# Bounds from the two-particle reduced Hamiltonian: 4 electrons in 4 orbitals of iminoborane with its B–N bond stretched to 2.60 Å

Iminoborane (BH₂N, SMILES B=N), with its B–N bond stretched from 1.24 to 2.60 Å. Bond lengths in Å: N–H4 0.99. We keep 4 electrons in 4 atom-centred combinations of RHF/6-31G* orbitals, and freeze the other 10. They are 1 = s(N), 2 = s(H4), 3 = p(N), 4 = p(B).

H = Σ h_pq E_pq + ½ Σ (pq|rs) (E_pq E_rs − δ_qr E_ps), where E_pq = a†_p↑ a_q↑ + a†_p↓ a_q↓. It is defined by these rounded integrals, in units of 10 millihartree, with h_pq = h_qp and (pq|rs) = (qp|rs) = (rs|pq). Any others are zero.
h11 = −257, h22 = −154, h33 = −200, h44 = −71, h12 = −45, h34 = −1
(11|11) = 82, (11|22) = 48, (11|33) = 67, (11|44) = 18, (22|22) = 72, (22|33) = 39, (22|44) = 15, (33|33) = 64, (33|44) = 19, (44|44) = 48
(12|12) = 1, (13|13) = 13, (23|23) = 1
(11|12) = 1, (11|34) = −1, (33|12) = 1, (44|34) = −1
(13|23) = 1

Proved bounds are rounded outwards, and the gaps between them come from the printed numbers. Means, estimates and other approximate numbers below are rounded one at a time, so a list of them can miss its exact total in the last digit, and one that shows as zero may just be small. The bounds and gains that are used to compare choices come from unrounded coefficients, so a proof with rounded ones can differ from them. Choices that are combined are tuned again together, so their gains do not simply add.

The aim is to bound the lowest energy E of 4 electrons from below, with a proof that diagonalizes only a two-particle matrix.

## A trial state

H is small enough to diagonalize numerically, so we use the ground state and its energy to choose a short trial state, allowing up to nine configurations and 36 determinants in all. For an upper bound, mix these configurations, where |↑↓20⟩ means a†_1↑ a†_2↓ a†_3↑ a†_3↓ acting on the vacuum, and so on:
φ1 = |2020⟩
φ2 = |↑↓20⟩ − |↓↑20⟩
φ3 = |0220⟩
φ4 = |20↑↓⟩ − |20↓↑⟩
φ5 = |↑↓↑↓⟩ − |↑↓↓↑⟩ − |↓↑↑↓⟩ + |↓↑↓↑⟩
φ6 = |02↑↓⟩ − |02↓↑⟩
The determinant |2020⟩ has the energy −2·257 − 2·200 + 82 + 64 + 4·67 − 2·13 = −526. By the Slater–Condon rules, the lower triangle of ⟨φi|H + 526|φj⟩ is
φ1: 0
φ2: −86, 52
φ3: 1, −88, 108
φ4: −6, 0, 0, −2
φ5: 0, −8, 0, −174, 176
φ6: 0, 0, −2, 2, −178, 290
Take ψ = 50 φ1 + 34 φ2 + 18 φ3 + 15 φ4 + 8 φ5 + 4 φ6. Then ⟨ψ|H + 526|ψ⟩ = −354306 and ⟨ψ|ψ⟩ = 5874, so E ≤ −526 − 354306/5874 ≤ −586.31.

## Putting every pair in the lowest pair state

Each of N particles belongs to N − 1 pairs, so H is the sum over all pairs of M/(N − 1), where M = h(1) + h(2) + (N − 1) v(1, 2) is Coleman's reduced Hamiltonian for two particles, and v is the repulsion. If M's lowest eigenvalue is m, then M − m is a sum of projectors on pair states, each of which contributes the square of an operator that removes a pair. There are N(N − 1)/2 pairs, so E ≥ N m/2.

Write s12 for the singlet pair state of orbitals 1 and 2, t12 for their triplets, and so on. The diagonal of M is 2 h_pp + (N − 1)(pp|pp) for s_pp, and h_pp + h_qq + (N − 1)((pp|qq) ± (pq|pq)) for s_pq and t_pq. All eigenvalues below include the off-diagonal elements too, and were bounded in exact arithmetic.

With N = 4 electrons, the diagonal is
s11 −268, s12 −264, s13 −217, s14 −274, s22 −92, s23 −234, s24 −180, s33 −208, s34 −214, s44 2
t12 −270, t13 −295, t14 −274, t23 −240, t24 −180, t34 −214
Its lowest singlet and triplet eigenvalues are at least −340.13 and −320.66, so E ≥ −2·340.13 = −680.26.

The same can be done with the 4 holes. The completely filled state has the energy −304. Holes repel each other as electrons do, and their one-particle matrix is minus the Fock matrix of that state, h′_pq = −h_pq − Σ_r (2 (pq|rr) − (pr|rq)):
h′11 = −77, h′22 = −120, h′33 = −100, h′44 = −81, h′12 = 43, h′34 = 4

With N = 4 holes, the diagonal is
s11 92, s12 −50, s13 63, s14 −104, s22 −24, s23 −100, s24 −156, s33 −8, s34 −124, s44 −18
t12 −56, t13 −15, t14 −104, t23 −106, t24 −156, t34 −124
Its lowest singlet and triplet eigenvalues are at least −180.44 and −180.46, so E ≥ −304 − 2·180.46 = −664.92.

Holes do better, so go on with holes. The bound is still about 78.6 below the upper bound.

## Limits on how the pairs can be distributed

From now on let s12 and t12 also stand for the mean numbers of hole pairs in those states, and n1 for the mean number of holes in orbital 1. Counting pairs gives 3 n1 = 2 s11 + Σ_q (s1q + t1q), over q ≠ 1. The bound lets all 6 pairs sit in one state, which fermions can't do. None of these quantities can be negative:
- 3 − Σ s, summed over all singlet states, which is half the excess of the total spin squared over its least value.
- 1 − n_p + s_pp, 2 − n_p − n_q + 2 s_pq and 6 − 3 n_p − 3 n_q + 2 t_pq, from squaring the operators that add a pair of holes (the D condition).
- n_p − 2 s_pp, n_p + s_pq − t_pq and 3 n_p − 3 s_pq − t_pq, from squaring the operators that flip a spin in p, or move a particle from p to q without or with a spin matrix (the G condition).
Subtracting any positive multiples of them from H only lowers it, and changes only the diagonal of M and a constant. Subtracting x s_pq or x t_pq lowers that element by 3x, and subtracting x n_p lowers each element by x for each of its particles in p.

Optimizing all 45 quantities together shows that they could raise the bound to about −592.32 (computed, not proved), and we look for a short proof that comes close to that. We add a few quantities at a time, and stop when the rest would close little of the gap to the upper bound.

## Round 1

The bound so far would be reached by about these numbers of pairs, after sharing out any under 0.1 among the rest:
t14 = 1.44, t24 = 4.56
They imply n ≈ (0.48, 1.52, 0.00, 2.00), against (0.56, 1.44, 0.13, 1.87) in ψ. By itself a quantity can help only if it is negative for these numbers, and it can be used most heavily if it is nearly zero in ψ. Each table has a selection of the quantities not yet subtracted. Of those that are clearly negative, it has up to seven that are most negative compared with their effect on M, and any with Σ s. Of those that are clearly positive, it has the one that is smallest in ψ. The last column is what each quantity would add alone, with the best multiples (computed, not proved).

| quantity | for these numbers | in ψ | gain |
| --- | --- | --- | --- |
| 3 − Σ s | 3.00 | 0.00 | 0.0 |
| 1 − n2 + s22 | −0.52 | 0.06 | 14.7 |
| 1 − n4 + s44 | −1.00 | 0.00 | 50.7 |
| 2 − n1 − n4 + 2 s14 | −0.48 | 0.10 | 0.0 |
| n1 + s14 − t14 | −0.96 | 0.03 | 0.0 |
| 2 − n2 − n4 + 2 s24 | −1.52 | 0.03 | 0.0 |
| n2 + s24 − t24 | −3.04 | 0.10 | 0.0 |
| n4 + s24 − t24 | −2.56 | 0.53 | 0.0 |

Optimizing these together, and leaving out those that add little, leads us to subtract
23.9(1 − n2 + s22) + 57.2(1 − n4 + s44)

This leaves the constant 81.1 to pay, and the diagonal of M becomes
s11 92, s12 −26.1, s13 63, s14 −46.8, s22 −47.9, s23 −76.1, s24 −74.9, s33 −8, s34 −66.8, s44 −75.2
t12 −32.1, t13 −15, t14 −46.8, t23 −82.1, t24 −74.9, t34 −66.8
Its lowest singlet and triplet eigenvalues are at least −108.08 and −108.11, so E ≥ −304 − 2·108.11 − 81.1 = −601.32.

## Round 2

The bound so far would be reached by about these numbers of pairs, after sharing out any under 0.1 among the rest:
s12 = 0.85, s22 = 0.85, t13 = 0.23, t14 = 1.02, t23 = 1.02, t24 = 2.03
They imply n ≈ (0.70, 1.87, 0.42, 1.02).

| quantity | for these numbers | in ψ | gain |
| --- | --- | --- | --- |
| 3 − Σ s | 1.30 | 0.00 | 0.0 |
| 6 − 3 n1 − 3 n2 + 2 t12 | −1.70 | 0.00 | 7.1 |
| 3 n1 − 3 s12 − t12 | −0.45 | 0.36 | 0.1 |
| n1 + s14 − t14 | −0.32 | 0.03 | 0.2 |
| 2 − n2 − n3 + 2 s23 | −0.28 | 0.53 | 0.5 |
| n3 + s23 − t23 | −0.60 | 0.03 | 1.1 |
| 2 − n2 − n4 + 2 s24 | −0.88 | 0.03 | 0.3 |
| n4 + s24 − t24 | −1.01 | 0.53 | 0.4 |

Optimizing these together with the ones subtracted earlier, and leaving out those that add little, leads us to subtract, in all,
36.4(1 − n2 + s22) + 62.2(1 − n4 + s44) + 4.9(6 − 3 n1 − 3 n2 + 2 t12) + 2.5(n3 + s23 − t23)

This leaves the constant 128 to pay, and the diagonal of M becomes
s11 121.4, s12 15.8, s13 75.2, s14 −27.1, s22 −31, s23 −58.9, s24 −42.7, s33 −13, s34 −64.3, s44 −80.2
t12 −19.6, t13 −2.8, t14 −27.1, t23 −49.9, t24 −42.7, t34 −64.3
Its lowest singlet and triplet eigenvalues are at least −80.39 and −80.39, so E ≥ −304 − 2·80.39 − 128 = −592.78.

## Where the slack is

As we saw, all the quantities together give about −592.32. They only change the diagonal of M. The full D, Q and G conditions, whose squares also mix different orbitals, would give about −586.54 with the same limit on the spin (both computed, not proved).

The lower bound is at most 6.47 below the upper bound. Evaluating each nonnegative part in ψ shows where that slack lies.

| part | slack |
| --- | --- |
| 36.4(1 − n2 + s22) | 2.21 |
| 62.2(1 − n4 + s44) | 0.00 |
| 4.9(6 − 3 n1 − 3 n2 + 2 t12) | 0.00 |
| 2.5(n3 + s23 − t23) | 0.07 |
| the pairs above the lowest eigenvalue of M | 4.19 |

## Result

So −592.78 ≤ E ≤ −586.31 is proved for this Hamiltonian. The window is 6.47 wide (about 65 millihartree). Diagonalizing in floating point gives E ≈ −586.50, which isn't part of the proof.